Saturation field of competing exchange on a modulated honeycomb lattice, J = (0.5, 0.8, −1, 0.8)

Spins 1/2 sit on an infinite honeycomb lattice with a periodic pattern of couplings. Its 2D cell has eight sites (A1 to A4, B1 to B4), and B4(0,−1) is B4 shifted by (0,−1) cells. Each cell's twelve bonds form four symmetry classes:
class 1, J₁ = 0.5: A1–A2, A3–A4 (making dimers)
class 2, J₂ = 0.8: A1–B4(0,−1), A2–B1, A3–B3, A4–B2(0,1) (making dimers)
class 3, J₃ = −1: B1–B4, B2–B3 (making dimers)
class 4, J₄ = 0.8: A1–B2, A2–B3(−1,0), A3–B1, A4–B4(1,0) (making dimers)
H = Σ J Sᵢ·Sⱼ − h Σ Sᶻᵢ counts each bond once, with ħ = 1. Bound h*, the least h at which the fully polarized state is a ground state.

Bounds are rounded outwards (lower ones down, upper ones up). Gaps come from the printed bounds.

Let p₁, p₂, p₃, p₄ average the singlet projector Π = 1/4 − S·S by class, and n average ν = 1/2 − Sᶻ. A cell's energy exceeds the polarized state's by −p₁ − 3.2 p₂ + 2p₃ − 3.2 p₄ + 8hn. Since 0 ≤ Πᵢⱼ ≤ νᵢ + νⱼ, and the antiferromagnetic couplings sum to 2.1 at A1 and 1.6 at B1, h* ≤ 2.1.

Give a magnon, or one flipped spin, the amplitudes u = −3, 0, −3, 4, 0, 3, 2, −2 on A1, A2, A3, A4, B1, B2, B3, B4, changing sign with each step along the second axis. A bond's Π is then (Δu)²/2, and by class Σ(Δu)² is 3² + 7² = 58, 2 × 5² + 7² = 99, 1² + 2² = 5 and 2² + 3² + 2 × 6² = 85. So h* ≥ (0.5 × 58 + 0.8 × 99 − 5 + 0.8 × 85)/(2 × 51) = 428/255 > 1.678.

This optimized state lies below the polarized one for h under its entry, by interval arithmetic.
state | h* ≥
one magnon, with Bloch phases (77°, 112°) per cell | 1.690
A search for compact bound states of two, three or four magnons found none that beats one magnon.

Spread the coefficients of −p₁ − 3.2 p₂ + 2p₃ − 3.2 p₄ + 8hn over a cluster to make an operator W, perhaps with added terms whose weights cancel over equivalent places. If W ≥ 0, then summing its symmetry copies shows that no state lies below the polarized one, so h* ≤ h. Here are three of 38 clusters tried with tuned weights, each the best trade-off of bound and simplicity in its size range, except II, picked as a weaker contrast:
I, a hexagon with one of its six neighbours: A1, A2, B1, A3, B3, B2, A4
II, a class-1 bond with its four neighbours and two further sites: A1, A2, B2, B3(−1,0), B1, B4(0,−1), B3, B2(−1,0)
III, a hexagon with three of its six neighbours: A1, A2, B1, A3, B3, B2, B3(−1,0), A4, A4(0,−1)
The table has the best h at which a search by Newton's method certified each, to 0.001, with the number of free weights in brackets.
cluster | sites | equal weights | tuned weights | added pair terms | added three-site terms | gap relative to 1.690 | seconds
I | 7 | 2.542 | 1.743 (8) | 1.717 (18) | 1.717 (26) | 1.6% | 0.9
II | 8 | 2.136 | 1.889 (2) | 1.717 (4) | none free | 1.6% | 2
III | 9 | 2.400 | 1.743 (12) | 1.691 (36) | 1.691 (80) | 0.059% | 2

At h = 1.75, number the sites of I from 1 to 7 and share out these weights evenly:
Π, class 1, total −1: −1 over 1–2; 0 over 4–7
Π, class 2, total −3.2: −1.6 over 2–3; −1.6 over 4–5
Π, class 3, total 2: 2 over 5–6
Π, class 4, total −3.2: −1.6 over 1–6; −1.6 over 3–4
ν, A sites, total 7: 2.21 over 1; 2.21 over 2; 2.57 over 4; 0.01 over 7
ν, B sites, total 7: 3.67 over 3; 1.67 over 5; 1.66 over 6
With 1 to 6 flipped spins, W's lowest levels are 0.0048, 0.015, 0.23, 1.3, 4.2, 8.1, and no other sector of flipped spins goes below the least of them. Interval Cholesky factorization proves W ≥ 0.0048 outside the polarized state, where it vanishes, so h* ≤ 1.75. The table's 1.743 comes from a separate certificate at that h, with the weights tuned to seven decimals.

The best upper bound is the table's entry for III with added pair terms, whose certificate isn't printed. So 1.690 ≤ h* ≤ 1.691. The two sides are only 0.001 apart.